The best order of 9 unequal parallel dipoles on a ring

9 classical particles move on a circle of radius 1: 4 of kind A (moment q = 1), 2 of kind B (moment q = 2), 2 of kind C (moment q = 3) and 1 of kind D (moment q = 4). A pair at chord distance r adds qq′/r³. Find the order in the ground state, and enclose its energy E₀.

Bounds, including the cost of other orders, are rounded outwards (lower ones down, upper ones up), and the closest rival's energy down and its slack up. Percentages come from the printed bounds.

Clusters first. Each pair is best off diametrically opposite, which gives AA 6 × 0.125, AB 8 × 0.25, AC 8 × 0.375, AD 4 × 0.5, BB 1 × 0.5, BC 4 × 0.75, BD 2 × 1, CC 1 × 1.125, CD 2 × 1.5. So E₀ ≥ 17.375. The sum of a triple's three such pair energies has the minimum (certified as below) AAA 0.577 (×4), AAB 0.943 (×12), AAC 1.286 (×12), AAD 1.616 (×6), ABB 1.503 (×4), ABC 2.027 (×16), ABD 2.531 (×8), ACC 2.720 (×4), ACD 3.387 (×8), BBC 3.057 (×2), BBD 3.771 (×1), BCC 4.009 (×2), BCD 4.918 (×4), CCD 6.327 (×1). Each pair lies in 7 triples, and dividing the total by 7 gives E₀ ≥ 25.61. The 126 clusters of 4, divided by 21, give 35.61. The 126 clusters of 5, divided by 35, give 47.71.

In a fixed cyclic order a pair's angle θ stays between 0 and 2π, and with r = 2 sin(θ/2) its energy has a second derivative of at least (3/32)qq′. Under shifts δ with Σqδ = 0, the pairs' Taylor terms ½ × (3/32)qq′(δ − δ′)² add up to (27/32)Σqδ², as Σq = 18. So trial angles with net torques G (per radian) bound their whole order by E ≥ E_trial − Σ (8/27)G²/q. Take ABBACACAD at 0, 36.23, 78.17, 114.21, 153.91, 193.86, 233.84, 274.04, 317.17 degrees. For each later particle, a row gives the distance, the pair energy and the torque on that particle, each calculated from the angles.
A₁ | 0.622, 8.3171, 38.1355 | 1.261, 0.99757, 1.8422 | 1.679, 0.21115, 0.2049 | 1.948, 0.4056, 0.141 | 1.985, 0.12778, −0.0233 | 1.783, 0.52901, −0.4029 | 1.363, 0.3945, −0.635 | 0.73, 10.27215, −39.2869
B₂ | 0.716, 10.9084, 42.6928 | 1.258, 1.0037, 1.8599 | 1.711, 1.1969, 1.0856 | 1.962, 0.2648, 0.0785 | 1.976, 0.77715, −0.1806 | 1.751, 0.37264, −0.3086 | 1.273, 3.8783, −7.0496
B₃ | 0.619, 8.44489, 38.9398 | 1.228, 3.24211, 6.2538 | 1.693, 0.41199, 0.3885 | 1.955, 0.80288, 0.2596 | 1.981, 0.25732, −0.0538 | 1.741, 1.51673, −1.2872
A₄ | 0.679, 9.57825, 39.7979 | 1.281, 0.47584, 0.8559 | 1.729, 0.5806, 0.5066 | 1.969, 0.13098, 0.0349 | 1.96, 0.53125, −0.1618
C₅ | 0.683, 9.40674, 38.8199 | 1.285, 4.24521, 7.5983 | 1.733, 0.57622, 0.4977 | 1.979, 1.54897, 0.3419
A₆ | 0.684, 9.38645, 38.7046 | 1.288, 0.46803, 0.834 | 1.76, 0.73344, 0.5935
C₇ | 0.687, 9.23944, 37.8719 | 1.33, 5.10586, 8.6066
A₈ | 0.735, 10.06926, 38.2163
particle | G | slack
A₁ | 0.0245 | 0.00018
B₂ | −0.0425 | 0.00027
B₃ | 0.0343 | 0.00017
A₄ | −0.0289 | 0.00025
C₅ | 0.0205 | 4.2×10⁻⁵
A₆ | −0.0126 | 4.7×10⁻⁵
C₇ | 0.0071 | 5.0×10⁻⁶
A₈ | 0.0248 | 0.00018
D₉ | −0.0272 | 5.5×10⁻⁵
The rows' pair energies sum to 21.25486 + 18.40189 + 14.67592 + 11.29692 + 15.77714 + 10.58792 + 14.3453 + 10.06926. The minimum for ABBACACAD is therefore in [116.4080, 116.4093].

trial for ABBACACAD | lower | upper | gap/E₀
equal spacing | −311 | 119 | 369%
equilibrium rounded to 5° | −97 | 118 | 185%
equilibrium rounded to 1° | 114.5 | 116.5 | 1.7%
equilibrium rounded to 0.1° | 116.22 | 116.41 | 0.16%
Measured from the final upper bound, the cluster bounds leave 85%, 78%, 69% and 59%.

The closest rival, ABBACADAC, taken at 0, 36.03, 77.93, 113.96, 153.68, 193.86, 236.98, 280.11, 320.28, has the torques −0.0091, 0.0267, −0.0266, 0.0096, 0.0313, −0.0455, 0.0351, −0.0277, 0.0063, so it can't go below its energy less its slack, 116.4804 − 0.0013 = 116.4791. Certifying all 216 orders (up to rotation and reflection) at their equilibria, in interval arithmetic, took 0.4 s. The table has the lowest 14 and the highest two.
rank | order | spacings, each to the nearest degree | E, at least
1 | ABBACACAD | 36, 42, 36, 40, 40, 40, 40, 43, 43 | 116.40921
2 | ABBACADAC | 36, 42, 36, 40, 40, 43, 43, 40, 40 | 116.4804
3 | ABACACBAD | 36, 36, 40, 40, 40, 46, 36, 43, 43 | 116.595
4 | ABACBACAD | 36, 36, 40, 46, 36, 40, 40, 43, 43 | 116.642
5 | ABACABCAD | 36, 36, 40, 40, 36, 46, 40, 43, 43 | 116.662
6 | ABACADABC | 36, 36, 40, 40, 43, 43, 36, 46, 40 | 116.669
7 | ABABCACAD | 36, 36, 36, 46, 40, 40, 40, 43, 43 | 116.715
8 | ABABCADAC | 36, 36, 36, 46, 40, 43, 43, 40, 40 | 116.811
9 | ABACACABD | 36, 36, 40, 40, 40, 40, 36, 50, 43 | 116.825
10 | AACACBBAD | 31, 40, 40, 40, 46, 42, 36, 43, 42 | 116.885
11 | ABACABDAC | 36, 36, 40, 40, 36, 50, 43, 40, 40 | 116.919
12 | AACBBACAD | 31, 40, 46, 42, 36, 40, 40, 43, 43 | 116.940
13 | AACABBCAD | 31, 39, 40, 36, 42, 46, 40, 43, 42 | 116.968
14 | ABABDACAC | 36, 36, 36, 50, 43, 40, 40, 40, 40 | 116.969
215 | AAAABCCDB | 30, 30, 30, 35, 46, 51, 55, 49, 35 | 121.22
216 | AAAABCDCB | 30, 30, 30, 35, 46, 54, 54, 46, 35 | 121.47
The first equilibrium's energy is at most 116.40922. So 116.40921 ≤ E₀ ≤ 116.40922, and the ground state is ABBACACAD. Any inequivalent order costs at least 0.071 more, about 0.061% of E₀.